A waveguide of width 3 with one bulge

x | 0 | 6 | 8 | 10 | 11 | 14 | 16
ceiling | 3 | 3 | 3 | 4 | 5 | 0 | 3
floor | 0 | 1 | −1 | 0 | 1 | −1 | 0

Two hard walls run straight between these heights, and level beyond them. Bound the eigenvalues λₙ of −∇² below the continuum.

Bounds are rounded outwards (lower ones down, upper ones up). Gaps and percentages come from the printed numbers, and those over 300% keep two significant digits.

The continuum's edge is π²/9 = 1.096623. A cross-section of width w costs at least V = π²/w², so the lowest level of −f″ + Vf is a lower bound. Trial states f(x) times the local transverse ground state instead see W = V + (π²(a² + ab + b²)/3 + (a − b)²/4)/w², where a and b are the floor's and ceiling's slopes. So every level of −f″ + Wf is an upper bound (Born–Huang).

x | w | a, b | Ww²
0 to 6 | 3 to 2 | 1/6, 0 | 109π²/108 + 1/144 = 9.968
6 to 8 | 2 to 4 | −1, 0 | 4π²/3 + 1/4 = 13.41
8 to 10 | 4 | 1/2, 1/2 | 5π²/4 = 12.34
10 to 11 | 4 | 1, 1 | 2π² = 19.74
11 to 14 | 4 to 1 | −2/3, −5/3 | 22π²/9 + 1/4 = 24.38
14 to 16 | 1 to 3 | 1/2, 3/2 | 25π²/12 + 1/4 = 20.81

At the energy edge − κ², the solution that decays on the left starts with f′/f = κ. By Sturm, a level lies lower exactly if f has a node or ends with f′/f < −κ. In unit steps, integrate with each step's least V at κ = 0.56, and with its largest W at κ = 0. The integration carries unrounded values.

to x | w there | least V | f′/f | largest W | f′/f
1 | 17/6 | 1.097 | 0.560 | 1.242 | 0.138
2 | 8/3 | 1.229 | 0.638 | 1.402 | 0.369
3 | 5/2 | 1.388 | 0.746 | 1.595 | 0.606
4 | 7/3 | 1.579 | 0.866 | 1.831 | 0.805
5 | 13/6 | 1.813 | 0.994 | 2.123 | 0.983
6 | 2 | 2.102 | 1.132 | 2.492 | 1.161
7 | 3 | 1.097 | 0.699 | 3.352 | 1.483
8 | 4 | 0.617 | 0.300 | 1.490 | 0.791
9 | 4 | 0.617 | 0.094 | 0.771 | 0.225
10 | 4 | 0.617 | −0.074 | 0.771 | −0.113
11 | 4 | 0.617 | −0.272 | 1.234 | 0.021
12 | 3 | 0.617 | −0.629 | 2.708 | 1.089
13 | 2 | 1.097 | −0.801 | 6.094 | 2.218
14 | 1 | 2.467 | 0.676 | 24.376 | 4.8
15 | 2 | 2.467 | 1.238 | 20.812 | 4.4
16 | 3 | 1.097 | 0.717 | 5.203 | 2.053

The first ends above −0.56 with no node, so no level is below 0.7830. The second fails to show binding. These and finer steps give these levels, where with V only the first is a bound:

step | levels with V | with W
1 | 0.7898 | unbound
1/4 | 0.8310 | unbound
1/32 | 0.8453 | unbound

Cutting off a lead 1.5 widths down with a Robin wall of coefficient κ leaves a tail that costs at least its threshold minus κ². So λₙ is at least the smaller of that and the cut region's n-th level, which finite elements bound by Lehmann–Goerisch. The same functions, with tails that decay at the rate κ, give upper bounds. Binding is the edge minus the upper bound.

n | κ | lower | upper | binding/edge | gap/binding
1 | 0.2219 | 1.04733 | 1.04735 | 4.49% | 0.041%

Neumann cuts at x = 0 and 16 leave level 2 at or above 1.390, so exactly one level lies below the edge. Of the binding energy of λ₁, in steps of 1/32, V gives 510%, and W gives nothing.